A stack of four layers of electrons and holes

Fermions with the Coulomb interaction fill parallel planes, each with density 1/(πr_s²) and a neutralizing background in that plane, with no tunnelling. In Hartree units, we bound the ground-state energy per particle, ε, for d = 10, 20 and 50.

Layer | Height z | Charge | r_s | Flavours | Principal masses
1 | 0 | −1 | 15 | 1 | 1
2 | d | 1 | 30 | 6 | 1
3 | 2d | −1 | 30 | 6 | 1, 9
4 | 4d | −1 | 15 | 6 | 5, 45

Bounds on ε are rounded outwards (lower ones down, upper ones up). Gaps and the trial's gain come from the printed numbers.

A layer with ν flavours has kinetic energy at least t = 1/(ν m r_s²), and its Fermi sea has the exchange energy −8/(3π√ν r_s), with m the masses' geometric mean and exchange reduced by the ellipse. From above, each layer is independently a sea, a polarized sea or a crystal (a polarized determinant of Gaussians on a triangular lattice). Let x be its share of the particles.

Layer | Share x | t | Exchange | Best state | Kinetic | Potential
1 | 4/10 | 0.00444 | −0.0566 | crystal | 0.00890 | −0.06627
2 | 1/10 | 0.000185 | −0.0116 | crystal | 0.00308 | −0.03426
3 | 1/10 | 0.0000617 | −0.0107 | crystal | 0.00202 | −0.03470
4 | 4/10 | 0.0000494 | −0.0215 | crystal | 0.00259 | −0.07110
So Σxt = 0.00182 and ε ≤ −0.0567.

From below (Onsager, Lieb–Narnhofer), smear each charge of layer i, and its background, over a ball of radius Rᵢ, and let zᵢⱼ be the layers' distances. By Newton's theorem that can only lower repulsion, and leaves attraction alone if Rᵢ + Rⱼ ≤ zᵢⱼ. The smeared energy is positive, once the self-energies 3x/(5R) are added. A sheet's potential is −2πn|z|, so unsmearing the backgrounds costs xᵢ⟨|zᵢⱼ + h − h′| − zᵢⱼ⟩/r_s,j² for each ordered pair of layers, h and h′ being heights in their balls. Within a layer that's 18xR/(35r_s²). For hollow shells 3/5 and 18/35 become 1/2 and 2/3.

d = 10 | 1 | 2 | 3 | 4
R | 6.7 | 3.3 | 6.7 | 16.2
R/r_s | 0.45 | 0.11 | 0.22 | 1.1
self-energy | 0.03582 | 0.01818 | 0.00896 | 0.01481
own background | 0.00613 | 0.00019 | 0.00038 | 0.01481
Opposite charges about touch for 1–2 (6.7 + 3.3 ≤ 10) and 2–3 (3.3 + 6.7 ≤ 10). The overlap 3–4 costs less than 0.00001. So ε ≥ 0.00182 − 0.07777 − 0.02151 − 0.00001, which certifies −0.0975.

d = 20 | 1 | 2 | 3 | 4
R | 12.4 | 7.6 | 12.4 | 16.2
R/r_s | 0.83 | 0.25 | 0.41 | 1.1
self-energy | 0.01935 | 0.00789 | 0.00484 | 0.01481
own background | 0.01134 | 0.00043 | 0.00071 | 0.01481
Opposite charges about touch for 1–2 (12.4 + 7.6 ≤ 20) and 2–3 (7.6 + 12.4 ≤ 20). No two layers' balls overlap. So ε ≥ 0.00182 − 0.04689 − 0.02729, which certifies −0.0724.

d = 50 | 1 | 2 | 3 | 4
R | 16.2 | 25 | 25 | 16.2
R/r_s | 1.1 | 0.83 | 0.83 | 1.1
self-energy | 0.01481 | 0.00240 | 0.00240 | 0.01481
own background | 0.01481 | 0.00143 | 0.00143 | 0.01481
Opposite charges about touch for 2–3 (25 + 25 ≤ 50). No two layers' balls overlap. So ε ≥ 0.00182 − 0.03442 − 0.03248, which certifies −0.0651.

ε ≥ | d = 10 | d = 20 | d = 50
equal shells | −0.1108 (R = 5) | −0.0734 (R = 10) | −0.0692 (R = 14.1)
unequal shells | −0.0902 | −0.0718 | −0.0675
unequal balls | −0.0975 | −0.0724 | −0.0651
best gap/0.0585, the trial's gain over Σxt | 57% | 26% | 14%